Order of two Bloch levels at Γ in a simple cubic lattice with space group Pa3̄

A particle in the infinite continuum has H = −∇² + V, with

V = 6 C₁ + 3 C₂
C₁ = cos x cos y cos z
C₂ = cos 2x sin 2y sin z + cyclic

Lengths are in units of a/2π and energies of (2πħ/a)²/2m, for a cube of side a. Reciprocal vectors G = (h, j, l) have integer entries, and |G|² = h² + j² + l².

At Bloch vector k = (0, 0, 0), sector A is even under (x, y, z) → (−x, y + π, −z + π) and (−x + π, y + π, z), and odd under (x, −y + π, z + π). Sector B is even under (−x, −y, −z), and odd under (−x + π, y + π, z) and (x, −y + π, z + π). Bound their lowest levels, E_A and E_B, and Δ = E_B − E_A. “+ cyclic” adds the two images, under x → y → z → x, of all the terms before it in its sum.

Bounds are rounded outwards (lower ones down, upper ones up). Percentages, and bounds on Δ for this V, come from the printed numbers.

Term by term V ≥ −(6×1 + 3×3) = −15, and subdividing the cell proves V ≥ v = −6.5.

Sector A has symmetrized waves of kinetic energy 1, 2, 3, …, of which 29 are needed.

function | kinetic energy t | mean square
f₁ = sin z | 1 | 1/2
f₂ = cos x sin y cos z | 3 | 1/8
f₃ = sin 2x cos y | 5 | 1/4
f₄ = cos 2x sin z | 5 | 1/4
f₅ = cos 2y sin z | 5 | 1/4
f₆ = sin 2x sin y sin z | 6 | 1/8
f₇ = sin x cos 2y cos z | 6 | 1/8
f₈ = cos x cos y sin 2z | 6 | 1/8
f₉ = cos 2x sin 2y | 8 | 1/4
f₁₀ = cos 2x cos 2y sin z | 9 | 1/8
f₁₁ = sin 3z | 9 | 1/2
f₁₂ = cos 3x sin y cos z | 11 | 1/8
f₁₃ = cos x sin 3y cos z | 11 | 1/8
f₁₄ = cos x sin y cos 3z | 11 | 1/8
f₁₅ = cos 2x sin 2y cos 2z | 12 | 1/8
f₁₆ = sin 2x cos 3y | 13 | 1/4
f₁₇ = cos 2x sin 3z | 13 | 1/4
f₁₈ = cos 2y sin 3z | 13 | 1/4
f₁₉ = sin 2x sin y sin 3z | 14 | 1/8
f₂₀ = sin x cos 2y cos 3z | 14 | 1/8
f₂₁ = cos 2x cos 2y sin 3z | 17 | 1/8
f₂₂ = cos 3x sin 3y cos z | 19 | 1/8
f₂₃ = cos 3x sin y cos 3z | 19 | 1/8
f₂₄ = cos x sin 3y cos 3z | 19 | 1/8
f₂₅ = sin 2x cos y cos 4z | 21 | 1/8
f₂₆ = sin x sin 2y sin 4z | 21 | 1/8
f₂₇ = cos 3x sin 3y cos 3z | 27 | 1/8
f₂₈ = sin 3x sin 2y sin 4z | 29 | 1/8
f₂₉ = sin 2x cos 3y cos 4z | 29 | 1/8

C₁f₁ = (1/2) f₈
C₂f₁ = −(1/2) f₆ + (1/2) f₇ + (1/2) f₉ − (1/2) f₁₅ + (1/2) f₁₉ − (1/2) f₂₀
Vf₁ = −1.5 f₆ + 1.5 f₇ + 3 f₈ + 1.5 f₉ − 1.5 f₁₅ + 1.5 f₁₉ − 1.5 f₂₀
C₁f₈ = (1/8) f₁ + (1/8) f₄ + (1/8) f₅ + (1/8) f₁₀ + (1/8) f₁₁ + (1/8) f₁₇ + (1/8) f₁₈ + (1/8) f₂₁
C₂f₈ = (1/8) f₂ + (1/8) f₃ + (1/8) f₁₂ + (1/8) f₁₃ − (1/8) f₁₄ + (1/8) f₁₆ + (1/8) f₂₂ − (1/8) f₂₃ − (1/8) f₂₄ − (1/8) f₂₅ + (1/8) f₂₆ − (1/8) f₂₇ + (1/8) f₂₈ − (1/8) f₂₉
Vf₈ = 0.75 f₁ + 0.375 f₂ + 0.375 f₃ + 0.75 f₄ + 0.75 f₅ + 0.75 f₁₀ + 0.75 f₁₁ + 0.375 f₁₂ + 0.375 f₁₃ − 0.375 f₁₄ + 0.375 f₁₆ + 0.75 f₁₇ + 0.75 f₁₈ + 0.75 f₂₁ + 0.375 f₂₂ − 0.375 f₂₃ − 0.375 f₂₄ − 0.375 f₂₅ + 0.375 f₂₆ − 0.375 f₂₇ + 0.375 f₂₈ − 0.375 f₂₉

So f₁ has energy θ = 1, and squared couplings (after normalization) w₆ = 1.5²/4 = 0.5625, w₇ = 1.5²/4 = 0.5625, w₈ = 3²/4 = 2.25, w₉ = 1.5²/2 = 1.125, w₁₅ = 1.5²/4 = 0.5625, w₁₉ = 1.5²/4 = 0.5625 and w₂₀ = 1.5²/4 = 0.5625. Orthogonal to f₁ and f₈, H ≥ t + v ≥ 2 − 6.5 = −4.5. So E = −4.51 is a lower bound if the Schur complement of H − E on f₁ and f₈ is nonnegative. Each other function lowers that by at most the product of its couplings over t + v − E, which leaves 1/2 × [[a, b], [b, c]], with
a = 5.51 − 1.125/4.01 − 1.125/6.01 − 0.5625/10.01 − 1.125/12.01 ≥ 4.892
c = 2.6275 − (9/256)/1.01 − 0.6328125/3.01 − 0.703125/7.01 − (27/256)/9.01 − 0.6328125/11.01 − 0.140625/15.01 − (27/256)/17.01 − 0.0703125/19.01 − (9/256)/25.01 − 0.0703125/27.01 ≥ 2.189
b = 0.75
As a > 0 and ac ≥ b², E_A ≥ −4.51. From above, f₁ + u f₈ has energy (1 + 1.5 u + 1.5 u²)/(1 + 0.25 u²), and u = −0.55 gives E_A ≤ 0.59.

Sector B starts at t = 1, 2, 2, …, of which 19 are needed.

function | t | mean square
g₁ = cos y | 1 | 1/2
g₂ = cos x cos z | 2 | 1/4
g₃ = sin x sin y cos z | 3 | 1/8
g₄ = cos 2x cos y | 5 | 1/4
g₅ = cos y cos 2z | 5 | 1/4
g₆ = cos 2x sin y sin z | 6 | 1/8
g₇ = cos x cos 2y cos z | 6 | 1/8
g₈ = sin x cos y sin 2z | 6 | 1/8
g₉ = sin 2x cos 2y sin z | 9 | 1/8
g₁₀ = cos 2x cos y cos 2z | 9 | 1/8
g₁₁ = cos x sin 2y sin 2z | 9 | 1/8
g₁₂ = sin 3x sin y cos z | 11 | 1/8
g₁₃ = sin x sin y cos 3z | 11 | 1/8
g₁₄ = sin 2x sin 2y cos 2z | 12 | 1/8
g₁₅ = cos 2x sin 3y sin z | 14 | 1/8
g₁₆ = sin x cos 3y sin 2z | 14 | 1/8
g₁₇ = cos 3x sin 2y sin 2z | 17 | 1/8
g₁₈ = sin 2x cos 2y sin 3z | 17 | 1/8
g₁₉ = sin 3x sin y cos 3z | 19 | 1/8

C₁g₁ = (1/2) g₂ + (1/2) g₇
C₂g₁ = (1/2) g₆ + (1/2) g₈ + (1/2) g₁₄ + (1/2) g₁₅ + (1/2) g₁₆
Vg₁ = 3 g₂ + 1.5 g₆ + 3 g₇ + 1.5 g₈ + 1.5 g₁₄ + 1.5 g₁₅ + 1.5 g₁₆
C₁g₂ = (1/4) g₁ + (1/4) g₄ + (1/4) g₅ + (1/4) g₁₀
C₂g₂ = (1/4) g₃ + (1/4) g₉ + (1/4) g₁₁ + (1/4) g₁₂ + (1/4) g₁₃ + (1/4) g₁₇ + (1/4) g₁₈ + (1/4) g₁₉
Vg₂ = 1.5 g₁ + 0.75 g₃ + 1.5 g₄ + 1.5 g₅ + 0.75 g₉ + 1.5 g₁₀ + 0.75 g₁₁ + 0.75 g₁₂ + 0.75 g₁₃ + 0.75 g₁₇ + 0.75 g₁₈ + 0.75 g₁₉

Here θ = 1, and w₂ = 3²/2 = 4.5, w₆ = 1.5²/4 = 0.5625, w₇ = 3²/4 = 2.25, w₈ = 1.5²/4 = 0.5625, w₁₄ = 1.5²/4 = 0.5625, w₁₅ = 1.5²/4 = 0.5625 and w₁₆ = 1.5²/4 = 0.5625. Keeping g₁ and g₂, with E = −4.51 below 2 − 6.5:
a = 5.51 − 3.375/4.01 − 0.5625/10.01 − 1.125/12.01 ≥ 4.518
c = 3.255 − 0.140625/1.01 − 2.25/3.01 − 0.84375/7.01 − 0.28125/9.01 − 0.28125/15.01 − 0.140625/17.01 ≥ 2.189
b = 1.5
As a > 0 and ac ≥ b², E_B ≥ −4.51. From above, g₁ + u g₂ has energy (1 + 3 u + u²)/(1 + 0.5 u²), and u = −1.1 gives E_B ≤ −0.67.

So far −5.1 ≤ Δ ≤ 3.84, which leaves the order open. Now let P project on a sector's n functions of least kinetic energy, listed above or not. Ritz's upper bound ignores the rest. Schur's lower bound keeps the couplings to them, but lowers V to −6.5 among them. Aronszajn's lowers W = V + 6.5 ≥ 0 to WP(PWP)⁻¹PW, and also bounds the second level, which Temple's inequality needs.

sector | n | Ritz (upper) | Schur | Aronszajn | Temple | (upper − best lower)/splitting | time
A | 1 | 1.00 | −4.51 | −4.51 | no bound | 352% | 5 ms
A | 3 | 1.00 | −2.97 | −2.57 | no bound | 228% | 5 ms
A | 7 | 1.00 | −2.15 | −1.52 | no bound | 161% | 5 ms
A | 16 | 0.13 | −0.21 | −0.16 | −8.53 | 19% | 7 ms
A | 38 | −0.016 | −0.048 | −0.046 | −0.851 | 1.9% | 14 ms
A | 86 | −0.0375 | −0.0389 | −0.0389 | −0.1007 | 0.089% | 31 ms
A | 193 | −0.038627 | −0.038645 | −0.038645 | −0.040093 | 0.0011% | 0.1 s
B | 1 | 1.00 | −5.33 | −4.62 | no bound | 359% | 5 ms
B | 3 | −0.67 | −3.68 | −3.53 | no bound | 183% | 5 ms
B | 7 | −1.03 | −2.65 | −2.21 | −12.51 | 75% | 6 ms
B | 19 | −1.48 | −1.68 | −1.66 | −2.19 | 11% | 8 ms
B | 43 | −1.590 | −1.610 | −1.609 | −1.708 | 1.2% | 15 ms
B | 100 | −1.60473 | −1.60517 | −1.60516 | −1.60992 | 0.027% | 40 ms
B | 224 | −1.6050961 | −1.6050992 | −1.6050992 | −1.6051594 | 0.00020% | 0.2 s

Hence −1.5664722 ≤ Δ ≤ −1.5664511, and B is lower. Among all the levels at this k (uncertified), E_A is shared by bands 5 to 7 and E_B is shared by bands 2 to 4.

First-order perturbation theory gives Δ = 0, missing the splitting. Second order gives 1 − 3.375/5 − 1.125/7 − 0.5625/11 − 1.125/13 ≈ 0.027 for A, which is provably too high, by about 4.2% of |Δ|. For B it gives 1 − 4.5/1 − 3.375/5 − 0.5625/11 − 1.125/13 ≈ −4.313, which is provably too low, by about 173% of |Δ|.

With λV in place of V, the two unrounded second-order sums predict Δ ≈ −4.339 λ².

λ | predicted | certified Δ
−1 | −4.34 | [−1.57, −1.56]
0.25 | −0.271 | [−0.227, −0.226]
0.5 | −1.08 | [−0.675, −0.674]
1 | −4.34 | [−1.57, −1.56]
2 | −17.4 | [−2.29, −2.28]
4 | −69.4 | [−2.74, −2.73]